Symmetry sectors of spinless fermions on a bow tie

The bonds ⟨ij⟩ are 1–2, 1–3, 2–3, 3–4, 3–5, 4–5. N fermions have H = Σ [V nᵢnⱼ − t(cᵢ†cⱼ + cⱼ†cᵢ)]. Enclose the lowest eigenvalue E₀, and find its symmetry, for
  (a) N = 2; t = 1; V = −4
  (b) N = 2; t = 1 on 1–2, 4–5 and −1 elsewhere; V = 2 on 1–2, 4–5 and −1 elsewhere
  (c) N = 2; t = −1; V = 4
  (d) N = 2; t = −1; V = −4 on 1–2, 4–5 and −2 elsewhere

Bounds are rounded outwards (lower ones down, upper ones up).

(a) Label each site by its occupation, and order the creation operators by site. A symmetry relabels them, and reordering gives a sign. Split the 10 states by their signs under the site swap (1 2)(4 5) and the site swap (1 4)(2 5). In a sector, the amplitudes of a few configurations fix the rest, and each row below gives Hψ at one of them.

Sector (+ +), on 10100: one level, −5.

Sector (+ −), on 10100, 10010, 10001: [[−5, −1, −1], [−2, 0, −2], [−2, −2, 0]]. Its characteristic polynomial is x³ + 5x² − 8x − 12 = (x − 2)(x + 1)(x + 6). The lowest root is −6.

Sector (− +), on 11000, 10100, 10001: [[−4, −2, 0], [−1, −3, −1], [0, −2, 0]]. Its polynomial is x³ + 7x² + 8x − 8. At x = −5.15 − u, it is −(u³ + 8.45u² + 15.4675u + 0.133…), which has no zero for u ≥ 0, and at x = −5.14 it has the other sign, about 0.020. So the lowest root lies between −5.15 and −5.14.

Sector (− −), on 11000, 10100, 10010: [[−4, −2, 0], [−1, −3, −1], [0, −2, 0]]. Its polynomial is that of (− +).

So E₀ = −6, in sector (+ −). Every level of the other sectors is at least 0.85 higher. A bound from the fully symmetric sector alone would have been false.

(b) Split the 10 states by their signs under the site swap (1 2)(4 5) and the site swap (1 4)(2 5).

Sector (+ +), on 10100: one level, −2.

Sector (+ −), on 10100, 10010, 10001: [[−2, 1, 1], [2, 0, −2], [2, −2, 0]]. Its polynomial is x³ + 2x² − 8x = x(x − 2)(x + 4). The lowest root is −4.

Sector (− +), on 11000, 10100, 10001: [[2, 2, 0], [1, 0, 1], [0, 2, 0]]. Each diagonal entry, less the sizes of the rest of its row, gives the start of a Gershgorin disc: 0, −2, −2. So no level is below −2.

Sector (− −), on 11000, 10100, 10010: [[2, 2, 0], [1, 0, 1], [0, 2, 0]]. Gershgorin's discs start at 0, −2, −2. So no level is below −2.

So E₀ = −4, in sector (+ −). Every level of the other sectors is at least 2.00 higher. A bound from the fully symmetric sector alone would have been false.

(c) Split the 10 states by their signs under the site swap (1 2)(4 5) and the site swap (1 4)(2 5).

Sector (+ +), on 10100: one level, 5.

Sector (+ −), on 10100, 10010, 10001: [[5, 1, 1], [2, 0, 2], [2, 2, 0]]. Its polynomial is x³ − 5x² − 8x + 12 = (x − 6)(x − 1)(x + 2). The lowest root is −2.

Sector (− +), on 11000, 10100, 10001: [[4, 2, 0], [1, 3, 1], [0, 2, 0]]. Its polynomial is x³ − 7x² + 8x + 8. At x = −0.7 − u, it is −(u³ + 9.1u² + 19.27u + 1.373), and at x = −0.6 it is 0.464. So the lowest root lies between −0.7 and −0.6.

Sector (− −), on 11000, 10100, 10010: [[4, 2, 0], [1, 3, 1], [0, 2, 0]]. Its polynomial is that of (− +).

So E₀ = −2, in sector (+ −). Every level of the other sectors is at least 1.30 higher. A bound from the fully symmetric sector alone would have been false.

(d) Split the 10 states by their signs under the site swap (1 2)(4 5) and the site swap (1 4)(2 5).

Sector (+ +), on 10100: one level, −1.

Sector (+ −), on 10100, 10010, 10001: [[−1, 1, 1], [2, 0, 2], [2, 2, 0]]. Gershgorin's discs start at −3, −4, −4. So no level is below −4.

Sector (− +), on 11000, 10100, 10001: [[−4, 2, 0], [1, −3, 1], [0, 2, 0]]. Its polynomial is x³ + 7x² + 8x − 8. At x = −5.15 − u, it is −(u³ + 8.45u² + 15.4675u + 0.133…), and at x = −5.14 it is about 0.020. So the lowest root lies between −5.15 and −5.14.

Sector (− −), on 11000, 10100, 10010: [[−4, 2, 0], [1, −3, 1], [0, 2, 0]]. Its polynomial is that of (− +).

So −5.15 ≤ E₀ ≤ −5.14, in sectors (− +) and (− −). Every level of the other sectors is at least 1.14 higher. A bound from the fully symmetric sector alone would have been false.